Completing the square for a Hulthén potential with exponential terms

(a) A particle in three dimensions has H = −∇² + V with V = −2/(e^r − 1) + e^(−r) − 6e^(−2r) (ħ²/2m = 1). E₀ is its lowest energy. Bound E₀ from below by factorizing H, and from above by a trial state.
(b) As in (a), with V = −2/(e^r − 1) + 2e^(−r) − 6e^(−2r).

Bounds are rounded outwards (lower ones down, upper ones up). Gaps, and the percentages by which bounds miss, come from the rounded numbers as printed.

(a) The ground state has no node, so work among s states. On u = rψ, with u(0) = 0, H acts as −u″ + Vu. Put z = 1 − e^(−r) ∈ (0, 1), so that z′ = 1 − z and V = −2/z − 3 + 11z − 6z².

For real W(r), integrating ‖u′ + Wu‖² by parts gives H = A†A + U, with A = d/dr + W and U = V + W′ − W² (it is enough to treat u that vanish near r = 0). As A†A ≥ 0, E₀ ≥ inf U, and a number lies under U if the difference can be written with no negative term.

With W = a/z + b, U = −(a² + a)/z² + (−2ab + a − 2)/z − b² − 3 + 11z − 6z², and inf U is largest near a = −1.00 and b = 2.02. For W = 2 − 1/z,
  W′ = 1/z² − 1/z and W² = 1/z² − 4/z + 4
  U = 1/z − 7 + 11z − 6z²
  z(U + 27/25) = 1 − 148z/25 + 11z² − 6z³ = (z − 2/5)²(31/5 − 6z) + 1/125 ≥ 0
so E₀ ≥ −27/25 = −1.08.

Upper bound. The mean energy of any trial state is at least E₀. The state u = z e^(−ar) has ⟨zⁿ⁺¹⟩/⟨zⁿ⟩ = (n + 3)/(2a + n + 3), and kinetic energy a(a + 1). So ⟨H⟩ = a(a + 1) − 2(a + 1) − 3 + 33/(2a + 3) − 36/((a + 2)(2a + 3)), which has a minimum near a = 0.944, and a = 9/10 gives E₀ ≤ 171/100 − 19/5 − 3 + 55/8 − 75/29 = −4647/5800 < −0.801.

So −1.080 ≤ E₀ ≤ −0.801, a gap of 35% of the binding energy. Numerically (uncertified) E₀ ≈ −0.8076. On the same scale the lower bound misses it by 34%, and the upper by 0.82%. In the numerical state, ⟨A†A⟩ makes up 3% of E₀ + 27/25 and ⟨U + 27/25⟩ the other 97%.

(b) Put z = 1 − e^(−r) ∈ (0, 1), so that z′ = 1 − z and V = −2/z − 2 + 10z − 6z².

With W = a/z + b, U = −(a² + a)/z² + (−2ab + a − 2)/z − b² − 2 + 10z − 6z², and inf U is largest near a = −1.00 and b = 1.83. For W = 11/6 − 1/z,
  W′ = 1/z² − 1/z and W² = 1/z² − 11/(3z) + 121/36
  U = 2/(3z) − 193/36 + 10z − 6z²
  z(U + 25/36) = 2/3 − 14z/3 + 10z² − 6z³ = 6(1 − z)(z − 1/3)² ≥ 0
so E₀ ≥ −25/36 > −0.6945.

Upper bound. The state u = z e^(−ar) has ⟨zⁿ⁺¹⟩/⟨zⁿ⟩ = (n + 3)/(2a + n + 3), and kinetic energy a(a + 1). So ⟨H⟩ = a(a + 1) − 2(a + 1) − 2 + 30/(2a + 3) − 36/((a + 2)(2a + 3)), which has a minimum near a = 0.812, and a = 4/5 gives E₀ ≤ 36/25 − 18/5 − 2 + 150/23 − 450/161 = −1744/4025 < −0.4332.

So −0.6945 ≤ E₀ ≤ −0.4332, a gap of 60% of the binding energy. Numerically (uncertified) E₀ ≈ −0.43606. On the same scale the lower bound misses it by 59%, and the upper by 0.66%. In the numerical state, ⟨A†A⟩ makes up 1% of E₀ + 25/36 and ⟨U + 25/36⟩ the other 99%.